Second-order bounds on the double occupancy of H in chlorocarbene

Chlorocarbene, HCCl, lies in the yz plane, with z pointing from C to Cl and H on the +y side. It has C–H = 1.12 Å, C–Cl = 1.71 Å and ∠HCCl = 102°. Ĥ is the Coulomb Hamiltonian of 12 electrons (12 more are frozen) in 9 orbitals: 6a′² 7a′² 8a′² 9a′² 2a″² 10a′² of Hartree–Fock (RHF) in cc-pVDZ, and the 3 virtual combinations closest to the STO-3G space. Its rounded integrals define a finite-basis problem, not the continuum one. Energies are in Eh, with totals counted from E(RHF) = −497.827 Eh. The Fock levels are 6a′ −1.174 (76% on Cl), 7a′ −0.846 (46% on C), 8a′ −0.602 (48% on Cl), 9a′ −0.515 (70% on Cl), 2a″ −0.508 (91% on Cl), 10a′ −0.386 (60% on C), 3a″ 0.135 (91% on C), 11a′ 0.370 (61% on C) and 12a′ 0.564 (53% on H). Percentages are uncertified weights of orbitals on atoms and, below, of vectors in excitations i → a of the RHF determinant (only the largest are listed).

ψ is the lowest of 1316 ¹A′ states (in Cs), and A is the double occupancy of H, n↑n↓ in its atomic 1s orbital. Operators are projected on these states. Atomic orbitals are the valence STO-3G functions, projected on the active orbitals and Löwdin-orthogonalized. Enclose ⟨A⟩ in ψ with a width quadratic in the error of the trial states φ: the normalized Møller–Plesset wavefunctions through a given order. A sharp floor under the second level may be used. Bounds are rounded outwards. Widths are taken from the printed bounds; other table entries, intermediate steps and diagnostics use unrounded values.

As exceptions, shares of the width and ratios quoted in the text come from the printed numbers. The bound s on the sine of φ's angle to ψ is rounded up.

On the ¹A′ states, verified factorizations give A₋ = 0 ≤ A ≤ A₊ = 1. The second ¹A′ level (63% 10a′² → 3a″²), rounded down, is β = 0.222. A verified Cholesky factorization of Ĥ − β plus a rank-one term proves that only ψ lies below it (this step needs the whole matrix, and is not timed below). Let E and a be the means in φ, r = (Ĥ − E)φ, σ = ‖r‖ and f = (A − a)φ. By Temple and Eckart, the sine of φ's angle to ψ is at most s = σ/√(σ² + (β − E)²).

For x ⊥ φ, subtracting [Ĥ, |x⟩⟨φ| − |φ⟩⟨x|] from A leaves ⟨A⟩ unchanged since ψ is an eigenstate (the hypervirial theorem). In φ, the mean becomes a′ = a − 2⟨r, x⟩ and the spread ρ = ‖f − Kx‖, where K is Ĥ − E projected off φ. Splitting ψ along and across φ then puts ⟨A⟩ between a′ ∓ 2sρ + s²(A∓ − a′ ∓ 2σ‖x‖), and solving Kx ≈ f removes the term linear in s.

Order 4 has E = −0.0659 and σ = 0.02033, so s = 0.02033/√(0.02033² + 0.2879²) ≈ 0.0705. It has a = 0.18136, ‖f‖ = 0.3853 and ⟨r, f⟩ = 0.000487. On f, K has mean 1.2552 and root mean square 1.3257, so the best multiple is x = (1.2552/1.3257²) f = 0.714 f, with ρ = 0.3853×√(1 − (1.2552/1.3257)²) ≈ 0.124. With x minimizing ρ among m vectors f, Kf, …:
m | ms | ρ | ‖x‖ | a′ | 2sρ | lower | upper
0 | – | 0.385 | 0 | 0.18136 | 0.0543 | 0.12 | 0.24
1 | 3 | 0.124 | 0.275 | 0.18066 | 0.0175 | 0.162 | 0.203
2 | 8 | 0.0399 | 0.344 | 0.18080 | 0.00562 | 0.174 | 0.191
4 | 14 | 0.0164 | 0.357 | 0.18097 | 0.00231 | 0.1776 | 0.1875
8 | 21 | 0.00412 | 0.362 | 0.18110 | 0.000581 | 0.1795 | 0.1859
16 | 31 | 0.000252 | 0.363 | 0.18122 | 3.55×10⁻⁵ | 0.1802 | 0.1854
32 | 46 | 4.92×10⁻⁷ | 0.363 | 0.18122 | 6.93×10⁻⁸ | 0.1802 | 0.1854

At m = 16 the bounds are 0.18122 − 3.55×10⁻⁵ − 0.00496×(0.181 + 0.015) and 0.18122 + 3.55×10⁻⁵ + 0.00496×(0.819 + 0.015). The two terms in ρ are then 1.4% of the width, against 90% at m = 0. The last x is 28% 8a′ → 12a′, 27% 7a′ → 12a′ and 15% 10a′ → 12a′, and its largest contributions to a′ − a are 0.00027 (8a′ → 12a′), 0.00024 (10a′ → 12a′) and 0.00013 (10a′² → 3a″²).

Diagonalization gives 0.18119, from which these errors are counted. Each row uses the first m within 15% of its best width (before clipping to A's range), and the last column divides its width by 0.0409, the distance from RHF's 0.2221 to the uncertified true 0.1812 (A₋ or A₊ marks a bound no better than that):
φ | dimension | σ | s | error of a | of the last a′ | width at m = 0 | m used | lower | upper | relative width
RHF | 1 | 0.302 | 0.806 | 0.041 | −0.0040 | 1.0 | 4 | A₋ | A₊ | 24
order 1 | 106 | 0.118 | 0.391 | 0.011 | 0.00015 | 0.63 | 8 | 0.13 | 0.33 | 4.9
order 2 | 891 | 0.0595 | 0.205 | 0.0023 | 0.00016 | 0.37 | 8 | 0.169 | 0.219 | 1.2
order 3 | 1316 | 0.0336 | 0.117 | 0.00080 | 6.2×10⁻⁵ | 0.21 | 8 | 0.177 | 0.194 | 0.42
order 4 | 1316 | 0.0203 | 0.0705 | 0.00017 | 2.7×10⁻⁵ | 0.12 | 16 | 0.1802 | 0.1854 | 0.13
order 6 | 1316 | 0.00820 | 0.0285 | −1.7×10⁻⁵ | 6.1×10⁻⁶ | 0.045 | 16 | 0.18103 | 0.18188 | 0.021
order 8 | 1316 | 0.00408 | 0.0142 | −3.0×10⁻⁵ | 1.4×10⁻⁶ | 0.023 | 16 | 0.18115 | 0.18137 | 0.0054

From order 1 to order 8, s falls 28-fold, the plain width 27-fold and the corrected one 910-fold. The RHF value, 0.222104, is first excluded by order 2, and order 8 proves that correlation in this space lowers ⟨A⟩ by 0.04073 to 0.04096.

Changing C–Cl from 1.71 Å, with new orbitals, order 8 gives:
C–Cl | RHF | range | s | m | ρ | a′ | lower | upper
1.50 Å | 0.232 | [0, 1] | 0.0060 | 16 | 0.00015 | 0.188962 | 0.188953 | 0.188993
2.00 Å | 0.211 | [0, 1] | 0.18 | 8 | 0.0054 | 0.173 | 0.164 | 0.202
2.30 Å | 0.202 | [0, 1] | 0.90 | 4 | 0.029 | 0.2 | A₋ | A₊
2.70 Å | 0.195 | [0, 1] | no bound | – | – | – | – | –